A particle in a polyomino of 21 squares

· · · · · · · A · ·
· · · · · B C D E F
G H I J K L M N O P
Q R S · · T U · · ·

A to U are unit squares. Bound the lowest eigenvalue λ of the continuum −∇² in the lettered region, with ψ = 0 on its walls. How is the kinetic energy shared between the directions?

Bounds, including the ranges in percent, are rounded outwards (lower ones down, upper ones up). Gaps and those ranges come from the printed bounds.

Enlarging the region lowers λ, so the enclosing 10×4 box gives λ ≥ π²(1/100 + 1/16) ≥ 0.7155. Rounding it into a disc of the same area 21 also lowers it (Faber–Krahn), so λ ≥ 2.4048²π/21 ≥ 0.8651. Along a wall-to-wall chord of length ℓ, the kinetic energy is at least π²/ℓ² per unit probability. Summed over the axis-parallel chords through a point, 1/ℓ² is 1/100 + 1/9 = 109/900 in L, M and N; 1/25 + 1/9 = 34/225 in B, C and D; 1/100 + 1/4 = 13/50 in G, H, I, O and P; 1/25 + 1/4 = 29/100 in E and F; 1/9 + 1/4 = 13/36 in Q, R, S, T and U; 1/100 + 1 = 101/100 in J and K; and no less in A. So λ ≥ 109π²/900 ≥ 1.195.

The inscribed 5×2 rectangle BCDEFLMNOP gives λ ≤ 29π²/100 ≤ 2.863. A better trial state mixes the normalized ground states of three rectangles, each extended by zero: u₁ on BCDEFLMNOP (5×2, level 2.863), u₂ on BCLMTU (2×3, level 3.565) and u₃ on ADN (1×3, level 10.97). Where they overlap, (∫uᵢuⱼ, ∫∇uᵢ·∇uⱼ) is (0.369, 0.551) for u₁u₂; (0.457, 0.682) for u₁u₃. These are rounded to the safe side, and ψ = 10u₁ + 5u₂ + u₃ has ∫ψ² ≥ 172.04 and ∫|∇ψ|² ≤ 455.135, so λ ≤ 2.646.

Hersch's method gives each shared edge its own number p, and adds p∫ψ² over that edge to the energy on one side and −p∫ψ² on the other, which changes nothing in total. Each square then separates into intervals with these Robin coefficients at their ends (∞ at walls), and λ is at least the lowest square's level. The table gives each interval's two coefficients and its ground state, with rounded constants and coordinates measured within the square, and adds up the exact levels, each rounded down.

square | x ends: ground state | y ends: ground state | level ≥
A | (∞, ∞): sin(πx) | (−2.8, ∞): sinh(2.78(1−y)) | 9.869 − 7.720 = 2.149
B | (∞, −0.47): sin(1.20x) | (−0.75, ∞): sin(0.845(1−y)) | 1.431 + 0.713 = 2.144
C | (0.47, −0.14): cos(0.487x − 0.77) | (−0.27, ∞): sin(1.38(1−y)) | 0.237 + 1.896 = 2.133
D | (0.14, 0.87): cos(0.913x − 0.15) | (−0.05, 2.8): sin(1.14(1−y) + 0.39) | 0.834 + 1.300 = 2.134
E | (−0.87, 1.08): sinh(0.827(1−x) + 1.0) | (0.18, ∞): sin(1.68(1−y)) | −0.684 + 2.814 = 2.130
F | (−1.08, ∞): sinh(0.494(1−x)) | (−0.04, ∞): sin(1.54(1−y)) | −0.244 + 2.386 = 2.142
G | (∞, −1.13): sinh(0.633x) | (0.04, ∞): sin(1.60(1−y)) | −0.401 + 2.546 = 2.145
H | (1.13, −0.47): sin(0.325x + 0.28) | (−0.21, ∞): sin(1.42(1−y)) | 0.105 + 2.028 = 2.133
I | (0.47, −1.55): cosh(1.62x + 0.30) | (1.54, ∞): sin(2.18(1−y)) | −2.620 + 4.773 = 2.153
J | (1.55, −2.77): cosh(2.78x + 0.63) | (∞, ∞): sin(πy) | −7.707 + 9.869 = 2.162
K | (2.77, −2.78): cosh(2.78x + 3.2) | (∞, ∞): sin(πy) | −7.729 + 9.869 = 2.140
L | (2.78, −0.4): sin(0.832x + 0.29) | (0.91, 0.75): cos(1.20y − 0.65) | 0.691 + 1.450 = 2.141
M | (0.4, 0.61): cos(0.960x − 0.39) | (1.27, 0.27): cos(1.10y − 0.86) | 0.922 + 1.206 = 2.128
N | (−0.61, 0.51): cosh(0.652(1−x) + 1.1) | (∞, 0.05): sin(1.60y) | −0.425 + 2.566 = 2.141
O | (−0.51, 1.13): sin(0.190(1−x) + 0.17) | (∞, −0.18): sin(1.45y) | 0.036 + 2.093 = 2.129
P | (−1.13, ∞): sinh(0.633(1−x)) | (∞, 0.04): sin(1.60y) | −0.401 + 2.546 = 2.145
Q | (∞, −1.08): sinh(0.494x) | (∞, −0.04): sin(1.54y) | −0.244 + 2.386 = 2.142
R | (1.08, −0.89): sinh(0.853x + 1.1) | (∞, 0.21): sin(1.69y) | −0.728 + 2.870 = 2.142
S | (0.89, ∞): sin(1.99(1−x)) | (∞, −1.54): sinh(1.34y) | 3.964 − 1.806 = 2.158
T | (∞, −0.28): sin(1.37x) | (∞, −0.91): sin(0.515y) | 1.874 + 0.265 = 2.139
U | (0.28, ∞): sin(1.73(1−x)) | (∞, −1.27): sinh(0.925y) | 2.996 − 0.856 = 2.140

Hence λ ≥ 2.128, set by M. Subdividing tightens this. Each row below uses the optimal p on its grid for the lower bound, and Rayleigh–Ritz with piecewise biquadratic functions for the upper one. Graded parts grow as 1:3:5:… from both ends.

parts per side | numbers p | functions | lower | upper | gap/upper | time
1 | 27 | 55 | 2.135 | 2.344 | 8.9% | 6 ms
2 equal | 138 | 277 | 2.201 | 2.319 | 5.1% | 20 ms
4 equal | 612 | 1225 | 2.253 | 2.309 | 2.4% | 50 ms
8 equal | 2568 | 5137 | 2.280 | 2.306 | 1.1% | 0.2 s
8 graded | 2568 | 5137 | 2.290 | 2.304 | 0.61% | 0.2 s
16 graded | 10512 | 21025 | 2.2991 | 2.3027 | 0.16% | 1.1 s

The certificate's 2.128 closes 84% of the gap between the chords' 1.195 and the upper bound 2.3027.

Let T be the ground state's kinetic energy along the x axis. Multiplying that term by t is the same as dividing lengths along the axis by √t, and the new level is at most 2.3027 + (t − 1)T.

t | lower | upper | hence
0.25 | 1.5399 | 1.5426 | T ≤ 1.02
0.64 | 2.0047 | 2.0100 | T ≤ 0.828
0.81 | 2.1544 | 2.1601 | T ≤ 0.781
1.21 | 2.4326 | 2.4388 | T ≥ 0.618
1.44 | 2.5640 | 2.5704 | T ≥ 0.593
4 | 3.6480 | 3.6552 | T ≥ 0.448

With 2.2991 ≤ λ ≤ 2.3027, T is 26% to 34% of λ along x (the best trial state has 30.2%).